Two electrons in a plane and a fixed charge of −2 in a trap: a lower bound from the local energy, built term by term

Electrons 1 and 2 move in the xy plane around a fixed centre of charge −2. Their distances from it are a and b, and from each other u, and ∇ acts on the coordinates of both. A harmonic trap of frequency 2 pulls both towards the centre. E is the ground-state energy. In atomic units
  H = −∇²/2 + V, with V = 2/a + 2/b + 1/u + 2a² + 2b².
A large variational calculation gives E ≈ 11.81964 (computed). The task is to prove a lower bound without a basis set.

Use Hylleraas's coordinates s = a + b, t = a − b and u. Let p = ab, and let c = (a² + b² − u²)/(2ab) be the cosine of the angle at the centre. So V = 1/u + 2s/p + s² + t², and the configurations are |t| ≤ u ≤ s. The lowest state is unique and has no nodes, so it is a function of s, t and u that is even in t. With Δ = ∇²,
  |∇s|² = 2, |∇t|² = 2, |∇u|² = 2, ∇s·∇t = 0, ∇s·∇u = s(1 − c)/u, ∇t·∇u = t(1 + c)/u, Δs = s/p, Δt = −t/p, Δu = 2/u.

The local energy of φ = exp(−S) is
  W = Hφ/φ = V + ΔS/2 − |∇S|²/2.
For any state ψ of this form, integration by parts gives ⟨ψ|H − W|ψ⟩ = ∫|∇ψ − ψ∇φ/φ|²/2 ≥ 0, so E ≥ inf W (Barta's inequality). Here S must be finite inside the region. It may have cusps, but no kink across a surface, which would add a delta function to W. W is concave in the coefficients of S, so optimizing them is a convex problem with one constraint for each configuration, and only a few constraints are active. Adding a multiple of f to S changes W at the rate Δf/2 − ∇S·∇f. It can raise the best bound by at most its coefficient times the sum of these rates, weighted by the active constraints' Lagrange multipliers. Limits are for ε → 0⁺. Where W diverges, the constraint is that its leading coefficient is not negative, and the rates are those of that coefficient. The rates use the printed coefficients. Multipliers and optimized values are only computed. The multipliers add up to 1, apart from those where W diverges, and negligible ones are left out. “Proved” means that W ≥ the bound, with its denominators cleared, was verified rigorously for all configurations by Bernstein subdivision. Proved bounds are rounded down, and the gaps and their percentages come from the bounds and E as printed.

Start with S = αs + βu + γ(a² + b²), for which
  W = (β + 1)/u + 4γ − β² + (α + 4)s/(2p) + s² + t² − (α + γa + γb)² − (γa − γb)² − βs(1 − c)(α + γa + γb)/u − βt(1 + c)(γa − γb)/u.
With γ = 1, β = −0.3 and α = −0.9, E ≥ 10.69 is proved, which leaves a gap of 1.1 to the computed E.
At the optimum, the active constraints are:
  (1) s = 1.73, t = 0, u = 1.41 (109° apart as seen from the centre): multiplier 1
  (2) s = 1/ε, t = 0, u = 1/ε (both far away, in line on opposite sides of the centre): ε²W → 1 − γ², multiplier 1
Constraint (1) lies on t = 0, where
  W = −β²(s² − u²)/s² + 2(α + 4)/s + (β + 1)/u + 4γ + s² − (α + βu/s + γs)².

Each new term comes from a scan of simple ones, with constants sized from the variational wave function. Every candidate in turn is added, with all the coefficients roughly optimized, and one is picked by how much of the gap it closes, with a penalty for a long Δf. The other candidates shown are sampled afterwards, favouring those that gain, but leaving out any that beat it or nearly tie. Pairs of the candidates shown are tried too, though some may be skipped. A pair is kept only if it looks clearly better than those tried that include the term picked and have no tiny coefficient. The search also tries dropping a term that it added earlier, or changing any constant in it. These tries are reported only when they are adopted.

Round 1. About 100 candidates are tried for a term δf, including these:
  f = t²/(10 + u²), Δf = 4/(10 + u²) − 2t²/(p(10 + u²)) − 8t²(2 + c)/(10 + u²)² + 16t²u²/(10 + u²)³.
  f = ln(1 + a) + ln(1 + b), Δf = 1/(a(1 + a)) − 1/(1 + a)² + 1/(b(1 + b)) − 1/(1 + b)².
  f = 1/(10 + s + u), Δf = −2/(u(10 + s + u)²) − s/(p(10 + s + u)²) + 8/(10 + s + u)³ + 4s(1 − c)/(u(10 + s + u)³).
  f = ln(10 + s² + t²), Δf = 8(20 + s² + t²)/(10 + s² + t²)².
  f = 1/(3 + s + u), Δf = −2/(u(3 + s + u)²) − s/(p(3 + s + u)²) + 8/(3 + s + u)³ + 4s(1 − c)/(u(3 + s + u)³).
  f = u²/s, Δf = 4(1 + c)/s + 4u²/s³ − u²/(sp).
With all the coefficients optimized again:
  f | rates at (1), (2) | weighted sum | best δ | bound
  t²/(10 + u²) | 0.17, 0 | 0.17 | 2.7 | 11.12
  ln(1 + a) + ln(1 + b) | −0.30, 0 | −0.3 | −4.6 | 11.49
  1/(10 + s + u) | 0.0035, 0 | 0.0035 | 110 | 11.03
  ln(10 + s² + t²) | 0.23, 0 | 0.23 | 2.8 | 11.32
  1/(3 + s + u) | 0.033, 0 | 0.033 | 7.8 | 10.94
  u²/s | 0.33, 0 | 0.33 | 0.078 | 10.72
Keep ln(1 + a) + ln(1 + b), so that S = αs + βu + γ(a² + b²) + δ(ln(1 + a) + ln(1 + b)).
With δ = −4.6, γ = 0.78, β = −0.2 and α = 1.7, E ≥ 11.47 is proved, which leaves a gap of 0.35.
At the optimum, the active constraints are:
  (1) s = 1.6, t = 0.6, u = 1.6 (in line on opposite sides of the centre): multiplier 0.7
  (2) s = 2.77, t = 0, u = 1.51 (66° apart as seen from the centre): multiplier 0.3

Round 2. About 100 candidates are tried for a term ηf, including these:
  f = t²u/(0.5 + s)², Δf = 2t²(3 + 2c)/(u(0.5 + s)²) + 4u/(0.5 + s)² − 2t²u/(p(0.5 + s)²) + 4st²(c − 1)/(u(0.5 + s)³) − 2st²u/(p(0.5 + s)³) + 12t²u/(0.5 + s)⁴.
  f = t²/(0.5 + s), Δf = 4/(0.5 + s) − 2t²/(p(0.5 + s)) − st²/(p(0.5 + s)²) + 4t²/(0.5 + s)³.
  f = u/(2 + s)², Δf = 2/(u(2 + s)²) − 4s(1 − c)/(u(2 + s)³) − 2su/(p(2 + s)³) + 12u/(2 + s)⁴.
  f = t²/u, Δf = −2t²(1 + 2c)/u³ + 4/u − 2t²/(up).
  f = u/(0.5 + s)², Δf = 2/(u(0.5 + s)²) − 4s(1 − c)/(u(0.5 + s)³) − 2su/(p(0.5 + s)³) + 12u/(0.5 + s)⁴.
  f = t²/(1 + u²), Δf = 4/(1 + u²) − 2t²/(p(1 + u²)) − 8t²(2 + c)/(1 + u²)² + 16t²u²/(1 + u²)³.
  f = t⁴/s², Δf = 24t²/s² + 12t⁴/s⁴ − 6t⁴/(s²p).
With all the coefficients optimized again:
  f | rates at (1), (2) | weighted sum | best η | bound
  t²u/(0.5 + s)² | −0.40, 0.28 | −0.20 | −0.043 | 11.49
  t²/(0.5 + s) | −0.42, 0.61 | −0.11 | no gain (meaning under about 1% of what is left to gain)
  u/(2 + s)² | −0.082, 0.033 | −0.048 | −3.1 | 11.58
  t²/u | −0.40, 1.3 | 0.11 | no gain
  u/(0.5 + s)² | −0.27, 0.17 | −0.14 | −0.19 | 11.51
  t²/(1 + u²) | −0.16, 0.61 | 0.071 | 0.16 | 11.49
  t⁴/s² | 0.93, 0 | 0.65 | no gain
Keep u/(2 + s)², so that S = αs + βu + γ(a² + b²) + δ(ln(1 + a) + ln(1 + b)) + ηu/(2 + s)².
With η = −3, δ = −4, γ = 0.87, β = −0.1 and α = 1.114, E ≥ 11.57 is proved, which leaves a gap of 0.25.
At the optimum, the active constraints are:
  (1) s = 2.55, t = 0, u = 2 (103° apart as seen from the centre): multiplier 0.6
  (2) s = 1.07, t = 0, u = 0.96 (128° apart as seen from the centre): multiplier 0.4

Round 3. About 100 candidates are tried for a term ζf, including these:
  f = ln(1 + s + u), Δf = 2/(u(1 + s + u)) + s/(p(1 + s + u)) − 4/(1 + s + u)² − 2s(1 − c)/(u(1 + s + u)²).
  f = t²/(0.5 + u)², Δf = 4/(0.5 + u)² − 2t²/(p(0.5 + u)²) − 4t²(3 + 2c)/(u(0.5 + u)³) + 12t²/(0.5 + u)⁴.
  f = t⁴/(0.5 + s)³, Δf = 24t²/(0.5 + s)³ − 4t⁴/(p(0.5 + s)³) − 3st⁴/(p(0.5 + s)⁴) + 24t⁴/(0.5 + s)⁵.
  f = t²/(1 + s + u), Δf = 4/(1 + s + u) − 2t²/(p(1 + s + u)) − 2t²(3 + 2c)/(u(1 + s + u)²) − st²/(p(1 + s + u)²) + 4st²(1 − c)/(u(1 + s + u)³) + 8t²/(1 + s + u)³.
  f = ln(2 + s² + t²), Δf = 8(4 + s² + t²)/(2 + s² + t²)².
  f = u³/s, Δf = 6u(2 + c)/s + 4u³/s³ − u³/(sp).
With all the coefficients optimized again:
  f | rates at (1), (2) | weighted sum | best ζ | bound
  ln(1 + s + u) | −0.82, 1.5 | 0.11 | 0.28 | 11.599
  t²/(0.5 + u)² | 0.32, 0.94 | 0.57 | 0.13 | 11.630
  t⁴/(0.5 + s)³ | 0, 0 | 0 | no gain
  t²/(1 + s + u) | 0.36, 0.66 | 0.48 | 0.089 | 11.606
  ln(2 + s² + t²) | −1.2, 3.1 | 0.52 | 0.073 | 11.601
  u³/s | −2.4, 6.4 | 1.1 | no gain
Keep t²/(0.5 + u)², so that S = αs + βu + γ(a² + b²) + δ(ln(1 + a) + ln(1 + b)) + ηu/(2 + s)² + ζt²/(0.5 + u)².
With ζ = 0.13, η = −3.2, δ = −4, γ = 0.86, β = −0.2 and α = 1.182, E ≥ 11.624 is proved, which leaves a gap of 0.20.
At the optimum, the active constraints are:
  (1) s = 1.9, t = 0.93, u = 1.9 (in line on opposite sides of the centre): multiplier 0.46
  (2) s = 2.35, t = 0.02, u = 1.52 (81° apart as seen from the centre): multiplier 0.27
  (3) s = 1.99, t = 0.44, u = 1.46 (92° apart as seen from the centre): multiplier 0.17
  (4) s = 1.15, t = 0, u = 1 (121° apart as seen from the centre): multiplier 0.1
  (5) s = ε + ε², t = 0, u = ε² (both at the centre, in the same direction from the centre): ε²W → β + η/4 + 1, multiplier 0.11

Round 4. About 90 candidates are tried for a term κf, including these:
  f = u²/(2 + s)³, Δf = 8/(2 + s)³ − 12s(1 − c)/(2 + s)⁴ − 3su²/(p(2 + s)⁴) + 24u²/(2 + s)⁵.
  f = ln(0.5 + u), Δf = 4/(u(1 + 2u)²).
  f = ln(0.1 + s − u), Δf = −2/(u(0.1 + s − u)) + s/(p(0.1 + s − u)) − 4/(0.1 + s − u)² + 2s(1 − c)/(u(0.1 + s − u)²).
  f = ln(5 + s² + t²), Δf = 8(10 + s² + t²)/(5 + s² + t²)².
  f = ln(5 + u), Δf = 2/(u(5 + u)) − 2/(5 + u)².
  f = t⁴/s³, Δf = 24t²/s³ + 24t⁴/s⁵ − 7t⁴/(s³p).
The rates are left out, because not all their weighted sums are reliable.
With all the coefficients optimized again:
  f | best κ | bound
  u²/(2 + s)³ | −0.47 | 11.634
  ln(0.5 + u) | no gain
  ln(0.1 + s − u) | no gain
  ln(5 + s² + t²) | −0.31 | 11.649
  ln(5 + u) | −4.0 | 11.678
  t⁴/s³ | no gain
Keep ln(5 + u), so that S = αs + βu + γ(a² + b²) + δ(ln(1 + a) + ln(1 + b)) + ηu/(2 + s)² + ζt²/(0.5 + u)² + κ ln(5 + u).
With κ = −4, ζ = 0.2, η = −2.1, δ = −4, γ = 0.826, β = 0.332 and α = 1.312, E ≥ 11.674 is proved, which leaves a gap of 0.15.
At the optimum, the active constraints are:
  (1) s = 1.73, t = 0.72, u = 1.73 (in line on opposite sides of the centre): multiplier 0.45
  (2) s = 2.24, t = 0, u = 1.53 (86° apart as seen from the centre): multiplier 0.22
  (3) s = 2.85, t = 0, u = 2.85 (in line on opposite sides of the centre): multiplier 0.14
  (4) s = 1.07, t = 0, u = 1.05 (158° apart as seen from the centre): multiplier 0.13
  (5) s = 2.68, t = 0.63, u = 0.63 (in line on the same side of the centre): multiplier 0.06
  (6) s = ε + ε², t = 0, u = ε² (both at the centre, in the same direction from the centre): ε²W → β + η/4 + κ/5 + 1, multiplier 0.12
Constraint (3) lies on s = u, t = 0, where
  W = (2α + β + 9)/u + 4γ + u² + 2δ/(u(1 + 0.5u)) − δ/(1 + 0.5u)² + 2ζ/(0.5 + u)² + η/(u(2 + u)²) − 8η/(2 + u)³ + 6ηu/(2 + u)⁴ + κ/(u(5 + u)) − κ/(5 + u)² − (α + β + γu + δ/(1 + 0.5u) + η/(2 + u)² − 2ηu/(2 + u)³ + κ/(5 + u))².

Round 5. Try other constants in the term ln(1 + a) + ln(1 + b), written as ln(k + a) + ln(k + b):
  k = 0.2: 11.555
  k = 0.5: 11.703
Keep k = 0.5, so that S = αs + βu + γ(a² + b²) + δ(ln(0.5 + a) + ln(0.5 + b)) + ηu/(2 + s)² + ζt²/(0.5 + u)² + κ ln(5 + u).
With κ = −4, ζ = 0.21, η = −2.2, δ = −1.64, γ = 0.963, β = 0.35 and α = 0.108, E ≥ 11.7 is proved, which leaves a gap of 0.12.

So far, S = 0.108s + 0.35u + 0.963(a² + b²) − 1.64(ln(0.5 + a) + ln(0.5 + b)) − 2.2u/(2 + s)² + 0.21t²/(0.5 + u)² − 4 ln(5 + u)
gives E ≥ 11.7. The gap is 11% of the first one. Optimized, all the terms give 11.703, and leaving out one that was added earlier would give:
  without ln(0.5 + a) + ln(0.5 + b): 11.03
  without u/(2 + s)²: 11.639
  without t²/(0.5 + u)²: 11.61

The search went further. Those steps are left out, as each gained little or was not proved, but they did lead to a better bound. The best one proved is E ≥ 11.707, which leaves a gap of 0.11, and comes from
  S = 0.146s + 0.35u + 0.959(a² + b²) − 1.7(ln(0.5 + a) + ln(0.5 + b)) − 2.2u/(2 + s)² + 0.22t²/(0.5 + u)² − 4 ln(5 + u) − 0.1u²/(0.5 + s)³.